Local-energy lower bounds in the S sector of charges −3, −2, +3 with masses 1, 1, ∞

Particles 1, 2 and 3 have charges −3, −2, +3 and masses 1, 1, ∞, and move in continuous space. With ħ = 1,
H = p₁²/2 + p₂²/2 − 9/r₁ − 6/r₂ + 6/r₁₂,
where r₁ and r₂ are measured from particle 3.
The S sector has L = 0 and even parity. Its continuum starts at E∞ = −40.5, the 1s energy of the pair (1, 3). Bound the bottom E₁ of its spectrum from below without knowing any higher level, with gaps relative to |E∞|.

Bounds are rounded outwards (lower ones down, upper ones up). Gaps come from the printed numbers, as does the final percentage, which is rounded up.

Barta's inequality. Take φ = exp(−S), which needn't be normalizable. Writing ψ = φf gives ⟨H⟩ = ∫ |φ|² Σᵢ|∇ᵢf|²/(2mᵢ) + ⟨Hφ/φ⟩, so E₁ is at least the infimum of the local energy Hφ/φ = V + Σᵢ(ΔᵢS − |∇ᵢS|²)/(2mᵢ). The poles of the potential V cancel if S's slope in each distance is exactly that pair's reduced mass times its attraction, here 1 × 9, 1 × 6 and −0.5 × 6. That gives S₀ = 9r₁ + 6r₂ − 3r₁₂ and, with θᵢ the angle at particle i,
Hφ/φ = −67.5 + 27 cos θ₁ + 18 cos θ₂.
This is least on a straight line, since a stationary triangle would need all three cosines' coefficients to share a strict sign. With particle 1, 2 or 3 in the middle it is −76.5, −58.5 or −22.5, so E₁ ≥ −76.5. Dropping the repulsion gives −58.5, which is better. From above, 126 Hylleraas terms reach only −40.49783, so the bound is E₁ ≤ E∞ ≤ −40.50000.

Cubic corrections. Take S = S₀ + P/(ℓ² + r₁² + r₂²) with ℓ = 0.3, where the cubic P leaves those slopes unchanged wherever two particles meet. Hφ/φ is concave in P, so the best P solves a convex problem. Its terms were dropped one at a time, always the one least missed on a sample of triangles. The table admits them in the reverse order, and gives the best bound so far:
term added | E₁ ≥ | gap/|E∞|
r₂(r₁² − r₁₂²) | −76.5 | 0.89
r₁₂² | −65.5 | 0.62
r₁³ | −55.1 | 0.36
r₂³ | −53.3 | 0.32
r₁₂³ | −53 | 0.31
r₁(r₂² − r₁₂²) | −52.4 | 0.29
[r₁r₂(r₁ + r₂ − r₁₂) + r₁₂(r₁² + r₂²)/2] | −48.23 | 0.19
r₁² | −47.26 | 0.17
r₂² | −46.25 | 0.14
r₁₂(r₁² − r₂²) | −46.23 | 0.14
With all the terms, ℓ = 0.1 gives −47.31, ℓ = 0.7 gives −48.98 and ℓ = 2 gives −59.1.

Certificates. Clearing denominators turns Hφ/φ − E into a polynomial of degree 11, and its Bernstein coefficients are checked to be nonnegative on boxes of size and shape that cover all triangles, however large. With P's coefficients rounded, which can cost a little,
P = 0.22r₁₂² − 1.9r₂(r₁² − r₁₂²) proves E₁ ≥ −65.7;
P = 0.35r₁₂² − 1.6r₁³ − 1.3r₂(r₁² − r₁₂²) proves E₁ ≥ −55.3;
P = 0.62r₁² + 0.57r₂² + 0.21r₁₂² − 4r₁³ − 3.1r₂³ − 1.5r₁₂³ − 2r₁(r₂² − r₁₂²) − 3r₂(r₁² − r₁₂²) + 2.6[r₁r₂(r₁ + r₂ − r₁₂) + r₁₂(r₁² + r₂²)/2] proves E₁ ≥ −46.4. On a few triangles, the local energy of S₀ compares as follows with that for the last P, whose three parts use the unrounded slopes:
r₁, r₂, r₁₂ | Hφ/φ for S₀ | S's three slopes | V | terms linear in S | quadratic term | Hφ/φ
0.1, 0.2, 0.1 | −76.5 | 8.92, 5.28, −1.79 | −60.0 | 80.6 | −63.4 | −42.8
0.1, 0.5, 0.4 | −76.5 | 8.95, 3.19, −0.0971 | −87.0 | 93.9 | −45.7 | −38.8
0.1, 0.5, 0.6 | −22.5 | 9.18, 3.90, −0.486 | −92.0 | 94.4 | −43.6 | −41.2
0.2, 0.1, 0.1 | −58.5 | 7.52, 6.20, −1.93 | −45.0 | 59.0 | −48.6 | −34.6
0.3, 0.4, 0.5 | −36.9 | 7.09, 4.65, −0.359 | −33.0 | 24.7 | −33.2 | −41.5
0.4, 0.5, 0.1 | −76.5 | 7.24, 4.35, −2.06 | 25.5 | −12.1 | −45.8 | −32.4
0.5, 0.2, 0.4 | −48.2 | 5.05, 6.43, −0.776 | −33.0 | 35.5 | −32.0 | −29.5
0.6, 0.8, 1 | −36.9 | 6.46, 4.17, −0.0899 | −16.5 | 10.4 | −28.9 | −35.0

What holds the cubic bound down at ℓ = 0.3. The dual optimum (uncertified) is a distribution over the triangles where Hφ/φ is least. Each row merges nearby triangles and shows the heaviest:
weight | r₁, r₂, r₁₂
60% | 0.181, 0.368, 0.473
13% | 0.109, 0.109, ≈ 0 (flat)
12% | infinitely large, as ≈ 0 : 1.00 : 1.00 (flat)
8% | infinitely large, as 1.00 : 1.00 : ≈ 0 (flat)
4% | ≈ 0, 0.284, 0.284 (flat)
3% | 0.262, ≈ 0, 0.262 (flat)
< 1% | all others

Higher degrees. Take S = S₀ + P/(ℓ² + r₁² + r₂²)ⁿ, with P of degree 2n + 1 and ℓ from a coarse scan:
n | coefficients | ℓ | E₁ ≥ | gap/|E∞| | seconds
1 | 10 | 0.3 | −46.23 | 0.14 | 1
2 | 40 | 0.3 | −40.852 | 0.0087 | 7
3 | 98 | 0.4 | −40.50172 | 4.2e-5 | 70
So −40.50172 ≤ E₁ ≤ −40.50000. That doesn't decide whether particle 2 binds, but any binding is under 0.0043% of |E∞|.